Free energy of the hard-core lattice gas on the square lattice with two types of bond

The infinite square lattice has sites A, B, C and D in each cell (x,y). With a bare letter meaning cell 0, the bonds of type 1 are the translates of A–B, A–C, B–D and C–D; those of type 2 are the translates of A–B(−1,0), A–C(0,−1), B–D(0,−1) and C–D(−1,0). Each site holds n = 0 or 1 particles. The Boltzmann weight has a factor (1 − nᵢnⱼ) for each bond of type 1, (1/10)^(nᵢnⱼ) for each bond of type 2 and (3/2)^nᵢ for each site. Z sums these weights on a box of N sites with free boundaries. Bound p = lim (ln Z)/N, which is −βf per site.

Bounds are rounded outwards (lower ones down, upper ones up). Gaps and percentages come from the printed numbers.

Give the states 0, 1 independent probabilities (2/5, 3/5) on A and D; (1, 0) on B and C, which breaks no exclusion. By Gibbs–Bogoliubov, p is at least any state's entropy plus its mean log weight, here 0.3365 + (3/10) ln(3/2), so p ≥ 0.4581.

Order the sites by y, then x, then letter, and write the weight as a product of one factor W per site, which depends on that site and on a few earlier ones, its shield. Summing over the last site turns its W into a number R(shield), and so on backwards, so each site multiplies Z by between min R and max R. Moving a positive factor from some sites in one W to their translates in another leaves p unchanged, and can make R more even. Each site is numbered 0, and its shield 1, 2, … is the first k of its list.
A: B(−1,0), C(0,−1), D(−1,0), D(0,−1), C(1,−1), D(1,−1), C(2,−1), C(−1,0), D(2,−1), D(−2,0)
B: A, D(0,−1), C(1,−1), D(−1,0), D(1,−1), C(2,−1), D(2,−1), C(−1,0), C(3,−1), D(−2,0)
C: A, D(−1,0), B, C(−1,0), C(1,−1), D(1,−1), D(−2,0), C(2,−1), C(−2,0), D(2,−1)
D: C, B, C(1,−1), D(1,−1), D(−1,0), C(2,−1), C(−1,0), D(2,−1), D(−2,0), C(3,−1)
States that break an exclusion within the shield cannot occur, and are left out.

With nothing moved, only the sites that interact with site 0 matter.
A: W = (1/10)^(n₀n₁ + n₀n₂) · (3/2)^n₀, so R(00) = 1 + 3/2 = 5/2, R(01) = R(10) = 1 + 3/20 = 23/20, R(11) = 1 + 3/200 = 203/200.
B: W = (1 − n₀n₁) · (1/10)^(n₀n₂) · (3/2)^n₀, so R(00) = 1 + 3/2 = 5/2, R(01) = 1 + 3/20 = 23/20, R(10) = R(11) = 1.
C: W = (1 − n₀n₁) · (1/10)^(n₀n₂) · (3/2)^n₀, so R(00) = 1 + 3/2 = 5/2, R(01) = 1 + 3/20 = 23/20, R(10) = R(11) = 1.
D: W = (1 − n₀n₁)(1 − n₀n₂) · (3/2)^n₀, so R(00) = 1 + 3/2 = 5/2, R(01) = R(10) = R(11) = 1.
Hence 203/200 × 1 × 1 × 1 ≤ e^(4p) ≤ 5/2 × 5/2 × 5/2 × 5/2, and 0.003 ≤ p ≤ 0.917.

At k = 2, move factors from 1 of A to 0 of B; 2 of A to 0 of C; 1 of B to 0 of A; 2 of B to 0 of D; 1 of C to 0 of A; 2 of C to 0 of D; 2 of D to 0 of B and 1 of D to 0 of C.
A: W = (1/10)^(n₀n₁ + n₀n₂) · (3/2)^n₀ · (4/3)^(n₁ + n₂) · (5/7)^(2n₀), so R(00) = 1 + 75/98 = 173/98, R(01) = R(10) = 4/3 + 5/49 = 211/147, R(11) = 16/9 + 2/147 = 790/441.
B: W = (1 − n₀n₁) · (1/10)^(n₀n₂) · (3/2)^n₀ · (3/4)^(2n₀ − n₂) · (7/5)^n₁, so R(00) = 1 + 27/32 = 59/32, R(01) = 4/3 + 9/80 = 347/240, R(10) = 7/5, R(11) = 28/15.
C: W = (1 − n₀n₁) · (1/10)^(n₀n₂) · (3/2)^n₀ · (3/4)^(2n₀ − n₂) · (7/5)^n₁, so R(00) = 1 + 27/32 = 59/32, R(01) = 4/3 + 9/80 = 347/240, R(10) = 7/5, R(11) = 28/15.
D: W = (1 − n₀n₁)(1 − n₀n₂) · (3/2)^n₀ · (3/4)^(2n₀ − n₁ − n₂), so R(00) = 1 + 27/32 = 59/32, R(01) = R(10) = 4/3, R(11) = 16/9.
Hence 211/147 × 7/5 × 7/5 × 4/3 ≤ e^(4p) ≤ 790/441 × 28/15 × 28/15 × 59/32, and 0.330 ≤ p ≤ 0.611.

At k = 3, move factors from 1 of A to 0 of B; 2 of A to 0 of C; 1 of C to 0 of A; 2 of C to 0 of D; 2 of D to 0 of B; 1 of D to 0 of C; 1,2 of A to 0,3 of B and 1,2 of D to 0,3 of C.
A: With the exclusion already obeyed on 1–3, W = (1/10)^(n₀n₁ + n₀n₂) · (3/2)^n₀ · (15/8)^(n₁ + n₂) · (8/11)^n₀ · (7/12)^(n₁n₂), so R(000) = R(001) = 1 + 1.091 = 2.091, R(010) = R(011) = R(100) = 1.875 + 0.205 = 2.080, R(110) = 2.051 + 0.022 = 2.073.
B: W = (1 − n₀n₁) · (1/10)^(n₀n₂) · (3/2)^n₀ · (8/15)^n₀ · (6/13)^n₀ · (12/7)^(n₀n₃), so R(000) = 1 + 0.369 = 1.369, R(001) = 1 + 0.633 = 1.633, R(010) = 1 + 0.037 = 1.037, R(011) = 1 + 0.063 = 1.063, and otherwise R = 1.000.
C: With the exclusion already obeyed on 1–3, W = (1 − n₀n₁) · (1/10)^(n₀n₂) · (3/2)^n₀ · (8/15)^n₀ · (11/8)^n₁ · (17/13)^n₂ · (6/13)^(n₀ − n₀n₃), so R(000) = 1 + 0.369 = 1.369, R(001) = 1 + 0.800 = 1.800, R(010) = 1.308 + 0.048 = 1.356, R(011) = 1.3077 + 0.1046 ≈ 1.412, R(100) = 1.375, R(110) = 1.798.
D: W = (1 − n₀n₁)(1 − n₀n₂) · (3/2)^n₀ · (13/17)^n₀ · (13/6)^(n₁ − n₁n₂ + n₂), so R(000) = R(001) = 1 + 39/34 = 73/34, and otherwise R = 13/6.
Hence, rounding outwards, 2.073 × 1.000 × 1.355 × 73/34 ≤ e^(4p) ≤ 2.091 × 1.633 × 1.800 × 13/6, and 0.449 ≤ p ≤ 0.648.

Next, arbitrary moved factors are optimized for each side separately, the lower one by a local search. The upper bound is then the Markov entropy decomposition, which replaces the entropy per site by that of a site given its shield. Gaps are relative to Δ ≈ 0.516, the midpoint of the best bounds.
k | shield states | p ≥ | p ≤ | gap/Δ | time
2 | 16 | 0.477 | 0.602 | 24% | 0.1 s
3 | 28 | 0.497 | 0.542 | 8.7% | 0.2 s
4 | 46 | 0.501 | 0.524 | 4.5% | 0.2 s
5 | 84 | 0.510 | 0.522 | 2.3% | 0.3 s
6 | 150 | 0.5125 | 0.5186 | 1.2% | 0.3 s
7 | 252 | 0.5135 | 0.5184 | 0.95% | 0.5 s
8 | 414 | 0.5143 | 0.5169 | 0.50% | 0.8 s
9 | 729 | 0.5145 | 0.5165 | 0.39% | 1 s
10 | 1,377 | 0.5151 | 0.5162 | 0.21% | 7 s

The Bethe approximation, 0.5056, lies 1.8% of Δ below the best lower bound. At k = 8, the upper bound is 0.917 with nothing moved, 0.6011 with one-site factors, 0.5218 with pairs and 0.5169 with triples, as with all factors.

The local distribution that attains the k = 10 upper bound has, uncertified, ⟨nᵢnⱼ⟩ = 0.009 on type 2 and ⟨nᵢ⟩ = 0.268, against 0 and 0.300 in the product state. With the weight (3/2)^(nᵢ) changed to w^(nᵢ), w = 15/11 gives p ≤ 0.4911 and w = 33/20 gives p ≤ 0.5422. As p is convex in ln w, with slope ⟨nᵢ⟩, chords to p ≥ 0.5151 prove 0.251 ≤ ⟨nᵢ⟩ ≤ 0.285, averaged over sites.